Exactly solvable pieces for the SU(4) Heisenberg model on the triangle-decorated body-centred cubic lattice, J = (2/3, 1)

SU(4) spins, each with four colours, sit on the infinite body-centred cubic lattice with an extra site joined to both ends of every bond. Its 3D cell has five sites (A, B1 to B4), and A(1,0,0) is A shifted by (1,0,0) cells. Each cell's twelve bonds form two symmetry classes:
class 1, J₁ = 2/3: A–A(1,0,0), A–A(0,1,0), A–A(0,0,1), A–A(1,1,1) (original bonds, making a connected net)
class 2, J₂ = 1: A–B1, A–B1(0,0,−1), A–B2, A–B2(1,0,0), A–B3, A–B3(−1,−1,−1), A–B4, A–B4(0,1,0) (making a connected net)
H = Σ J Pᵢⱼ counts each bond once, and Pᵢⱼ swaps two sites' colours. Bound the ground-state energy per site, e.

Decimal bounds are rounded outwards (lower ones down, upper ones up). Gaps and percentages come from the printed numbers.

Let pₖ be the mean of ⟨P⟩ over class k. The classes have 4/5 and 8/5 bonds per site, so e = (8/15)p₁ + (8/5)p₂. An operator inequality on a small piece, averaged over its symmetry copies, constrains p₁ and p₂ in any state. Minimizing e under such constraints gives a lower bound. A piece's sites are numbered as listed. The sum C of all swaps within a set equals Σ (column − row) over the boxes of its Young diagram, which has at most four rows, and subsets' diagrams combine by the Littlewood–Richardson rule. Diagrams are given by row lengths, in the order of the C terms.

Single bonds allow −1 ≤ p₁, p₂ ≤ 1, so e ≥ −32/15, with the optimum p = (−1, −1).

Stars.
(a) On the eight-arm star {A, B1, B2, B3, B4, B1(0,0,−1), B2(1,0,0), B4(0,1,0), B3(−1,−1,−1)}, P₁₂+P₁₃+P₁₄+P₁₅+P₁₆+P₁₇+P₁₈+P₁₉ = C(1…9) − C(2…9) has minimum −3, at [3,3,2,1] [3,3,2] (C = −3, 0), [4,2,2,1] [4,2,2] (C = −1, 2), [4,3,1,1] [4,3,1] (C = 1, 4) and others, and next −2. Its eight bonds of class 2 give 8p₂ ≥ −3, which the last optimum's −8 violates.
(b) On the 16-arm star {A, B1, B2, B3, B4, A(1,0,0), A(−1,0,0), A(0,1,0), A(0,−1,0), A(0,0,1), A(0,0,−1), B1(0,0,−1), B2(1,0,0), B4(0,1,0), A(1,1,1), A(−1,−1,−1), B3(−1,−1,−1)}, the sum of the 16 swaps = C(1…17) − C(2…17) has minimum −3, at [6,5,5,1] [6,5,5] (C = 17, 20), [6,6,4,1] [6,6,4] (C = 19, 22), [7,5,4,1] [7,5,4] (C = 21, 24) and others, and next −2. Its eight class-1 and eight class-2 bonds give 8p₁ + 8p₂ ≥ −3, which the last optimum's −16 violates.
By (a) and (b), e = (2/15)(8p₂) + (1/15)(8p₁ + 8p₂) ≥ −2/5 − 1/5 = −3/5, now at p = (0, −3/8).

Simplices gain nothing, as p = (0, −3/8) still satisfies the one inequality kept for these pieces: p₁ + 2p₂ ≥ −3, from equal weights on the triangle {A, B1, A(0,0,1)}.

Complete multipartite pieces.
(c) On the complete bipartite graph of 2 + 4 sites {A, A(1,1,0), A(1,0,0), A(0,1,0), A(0,0,−1), A(1,1,1)}, P₁₃+P₁₄+P₁₅+P₁₆+P₂₃+P₂₄+P₂₅+P₂₆ = C(1…6) − C(3…6) − C(1,2) has minimum −4, at [2,2,1,1] [2,2] [1,1] (C = −5, 0, −1), [3,1³] [3,1] [1,1] (C = −3, 2, −1), [2,2,1,1] [2,1,1] [2] (C = −5, −2, 1) and others, and next −3. Its eight bonds of class 1 give 8p₁ ≥ −4, which the last optimum's 0 satisfies.
They gain nothing, as p = (0, −3/8) still satisfies the one inequality kept for these pieces.

Pieces with weighted inner bonds gain nothing, as p = (0, −3/8) still satisfies all 4 inequalities kept for these pieces, which aren't listed here.

Trial states give upper bounds.
A group of n sites, antisymmetrized in n colours, has P = −1 inside. Between groups of n and m sites with s colours in common, ⟨P⟩ = s/(nm).
Colour {A, B1, B3, B4(0,1,0)} with 1,2,3,4 and {B2} with 1, and repeat in every cell. Then p₁ = 1/4 and p₂ = (3 × (−1) + 5 × 1/4)/8 = −7/32, so e ≤ −13/60 < −0.2166.
Random colours have e = 8/15, and the trial state gains 3/4 on that.

Each row keeps the pieces above it, except in the last column. Gaps run from the exact fractions above to the −13/60 of the trial state, relative to that gain.
pieces added | inequalities kept for these pieces (the strongest for each left side) | e ≥ | gap | e ≥ from these and single bonds
single bonds | 4 | −2.1334 | 256% | −2.1334
stars | 3 | −0.6000 | 51% | −0.6000
simplices | 1 | −0.6000 | 51% | −2.1334
complete multipartite pieces | 1 | −0.6000 | 51% | −1.8667
pieces with weighted inner bonds | 4 | −0.6000 | 51% | −2.1334
The last column also rests on:
  for complete multipartite pieces, e = (8/5)p₂ + (1/15)(8p₁) ≥ −8/5 − 4/15 = −28/15
Of the inequalities kept in all rows together, five aren't printed above, as no bound in the table needs them.

So −0.6000 ≤ e ≤ −0.2166. The trial state leaves slack 5/4 in (a) and 13/4 in (b). Multiplied by 2/15 and 1/15, that is 43% and 57% of the gap of 23/60. With e ≤ −13/60, single bonds and the lettered inequalities force −0.360 ≤ p₁ ≤ 0.719; −0.375 ≤ p₂ ≤ −0.015. Separable pairs have p₂ ≥ 0, so there are entangled bonds in class 2.

With unweighted pieces alone, the bound depends on the number of colours as follows:
colours | inequalities that decide | e ≥
2 | 8p₂ ≥ −1 (eight-arm star); p₁ + 2p₂ ≥ 0 (triangle) | −1/15
3 | 8p₂ ≥ −2 (eight-arm star); 8p₁ + 8p₂ ≥ −2 (16-arm star) | −2/5
4 | 8p₂ ≥ −3 (eight-arm star); 8p₁ + 8p₂ ≥ −3 (16-arm star) | −3/5
5 | 8p₂ ≥ −4 (eight-arm star); 8p₁ + 8p₂ ≥ −4 (16-arm star) | −4/5
6 | 8p₂ ≥ −5 (eight-arm star); 8p₁ + 8p₂ ≥ −5 (16-arm star) | −1
8 | 8p₂ ≥ −7 (eight-arm star); 8p₁ + 8p₂ ≥ −7 (16-arm star) | −7/5